Bounds from concavity in the extended Hubbard model on a chain with four-rings and four sites per cell at n = 5/8

Spin-½ electrons move on an infinite one-dimensional lattice with sites A, B, C and D in each cell. Each cell's bonds, with the far end's cell offset in brackets, are of five types:
  α: A–C
  β: A–D
  γ: B–C
  δ: A–A(1)
  ζ: D–D(1)
Coordination numbers are 4 for A, 1 for B, 2 for C, and 3 for D.

  H = Σ_bonds [−t T_ij + V n_i n_j] + Σ_sites U d_i,

with T_ij = Σ_σ (c†_iσ c_jσ + h.c.), n_i = n_i↑ + n_i↓ and d_i = n_i↑ n_i↓. Here t = 1, V = 1.5 and U = 6. There are n = 5/8 electrons per site, or 5/2 per cell, and e is the ground-state energy per site. What do energy bounds at other values of V prove about w = ⟨∂H/∂V⟩ per site, in any ground state at V = 1.5?

Bounds on e and w are rounded outwards (lower ones down, upper ones up). Gaps come from the printed numbers.

Here w = 0.25⟨n_i n_j on α bonds⟩ + 0.25⟨n_i n_j on β bonds⟩ + 0.25⟨n_i n_j on γ bonds⟩ + 0.25⟨n_i n_j on δ bonds⟩ + 0.25⟨n_i n_j on ζ bonds⟩, averaged over equivalent terms. The ground state at V = 1.5 is a trial state at any other V, so e(V) ≤ e(1.5) + (V − 1.5)w. A lower bound at a larger V therefore limits w from below, and one at a smaller V from above.

Lower bounds come from Anderson's argument. In a symmetry-averaged state equivalent terms have equal means, so one cell of H − μ Σ n_i has the same mean as any cluster operator h with the same total coefficient for each type of term. That mean is at least the lowest level of h over all particle numbers, or the sum of these if several clusters share h. The coefficients are optimized on the sites A0 D0 A1 D1 (I) and A0 B0 C0 D0 (II), and then on A0 D0 A1 B1 C1 D1 A2 D2, there with T_ij and S_i·S_j allowed on further pairs (S_i the spin at i), in 7 s a point. Sites are named by position, so B1 is site B of cell 1. Upper bounds are from matrix-product states of bond dimension up to 56. The gap between the two is given relative to the energy that the upper bound gains over uncorrelated sites, filled at random so as to minimize just the on-site terms.

At V = 1.5, with sites numbered from 1 as listed, the coefficients on four sites, at μ = 2.03, round to
  h on I = −0.51(T_12 + T_34)/2 − T_13 − T_24 + 2.63(d_1 + d_3)/2 + 5(d_2 + d_4)/2 + 1.24(n_1 n_2 + n_3 n_4)/2 + 1.5 n_1 n_3 + 1.5 n_2 n_4 − 1.4(n_1 + n_3)/2 − 1.98(n_2 + n_4)/2.
  h on II = −T_13 − 0.49 T_14 − T_23 + 3.37 d_1 + 6 d_2 + 6 d_3 + d_4 + 1.5 n_1 n_3 + 0.26 n_1 n_4 + 1.5 n_2 n_3 − 0.63 n_1 − 2.03 n_2 − 2.03 n_3 − 0.05 n_4.
With 0, 1, 2, … electrons the lowest levels are about 0.00, −2.14, −3.571, −3.571, −2.87, 0.87, 5.32, 11.01, 17.83 on I; 0.00, −3.25, −4.388, −4.390, −3.62, −1.67, 2.77, 9.44, 19.93 on II. The proved minima give e ≥ [−3.5709 − 4.3902 + 2.03 × 2.5]/4 ≥ −0.722.

At V = 3, the coefficients on four sites, at μ = 3.68, round to
  h on I = −0.51(T_12 + T_34)/2 − T_13 − T_24 + 1.67(d_1 + d_3)/2 + 5.14(d_2 + d_4)/2 + 2.18(n_1 n_2 + n_3 n_4)/2 + 3 n_1 n_3 + 3 n_2 n_4 − 2.11(n_1 + n_3)/2 − 3.36(n_2 + n_4)/2.
  h on II = −T_13 − 0.49 T_14 − T_23 + 4.33 d_1 + 6 d_2 + 6 d_3 + 0.86 d_4 + 3 n_1 n_3 + 0.82 n_1 n_4 + 3 n_2 n_3 − 1.57 n_1 − 3.68 n_2 − 3.68 n_3 − 0.32 n_4.
The levels are about 0.00, −2.77, −4.394, −4.397, −3.52, 2.89, 9.89, 18.46, 28.59 on I; 0.00, −4.85, −6.564, −6.564, −5.90, −3.10, 1.77, 11.26, 25.97 on II. The proved minima give e ≥ [−4.3971 − 6.5644 + 3.68 × 2.5]/4 ≥ −0.441. A separate certificate, not shown, has less rounded coefficients, and its own minima over all particle numbers give −0.440.

The table's other lower bounds, including all those on 8 sites, come from separate certificates that are not shown. Unless stated otherwise, what follows uses the better lower bound in each row.
V | lower bound, 4 sites | lower bound, 8 sites | upper bound | uncorrelated sites | gap
0 | −1.117 | −0.892 | – | – | –
0.375 | −0.992 | −0.752 | – | – | –
0.75 | −0.890 | −0.626 | −0.545 | 0.366 | 8.9%
1.125 | −0.802 | −0.510 | – | – | –
1.5 | −0.722 | −0.404 | −0.322 | 0.732 | 7.8%
2.25 | −0.575 | −0.215 | – | – | –
3 | −0.440 | −0.055 | 0.026 | 1.465 | 5.6%
4.5 | −0.204 | 0.190 | – | – | –
6 | −0.010 | 0.354 | – | – | –

The chords from V = 1.5 are:
  to 0: w ≤ (−0.322 + 0.892)/1.5 ≤ 0.380
  to 0.375: w ≤ (−0.322 + 0.752)/1.125 ≤ 0.383
  to 0.75: w ≤ (−0.322 + 0.626)/0.75 ≤ 0.406
  to 1.125: w ≤ (−0.322 + 0.510)/0.375 ≤ 0.502
  to 2.25: w ≥ (−0.215 + 0.322)/0.75 ≥ 0.142
  to 3: w ≥ (−0.055 + 0.322)/1.5 ≥ 0.178
  to 4.5: w ≥ (0.190 + 0.322)/3 ≥ 0.170
  to 6: w ≥ (0.354 + 0.322)/4.5 ≥ 0.150
So 0.178 ≤ w ≤ 0.380, from V = 3 and 0. The trial state has 0.277 (uncertified). With four sites the range is 0.069 to 0.530. The short chord to 2.25 is not the best, and over so small a step the gap 0.082 amounts to 0.11 in w.

At V = 0.75 the best chords go to 2.25 and 0: w ≥ (−0.215 + 0.545)/1.5 ≥ 0.220 and w ≤ (−0.545 + 0.892)/0.75 ≤ 0.463, against 0.321 in the trial state.
At V = 3 the best chords go to 4.5 and 1.125: w ≥ (0.190 − 0.026)/1.5 ≥ 0.109 and w ≤ (0.026 + 0.510)/1.875 ≤ 0.286, against 0.177 in the trial state.
These two ranges overlap, so they do not prove that w changes at all. Concavity also fills in the table: e(1.875) is at least the average of −0.404 and −0.215, so at least −0.310, and at most −0.322 + 0.375 × (0.380) ≤ −0.179.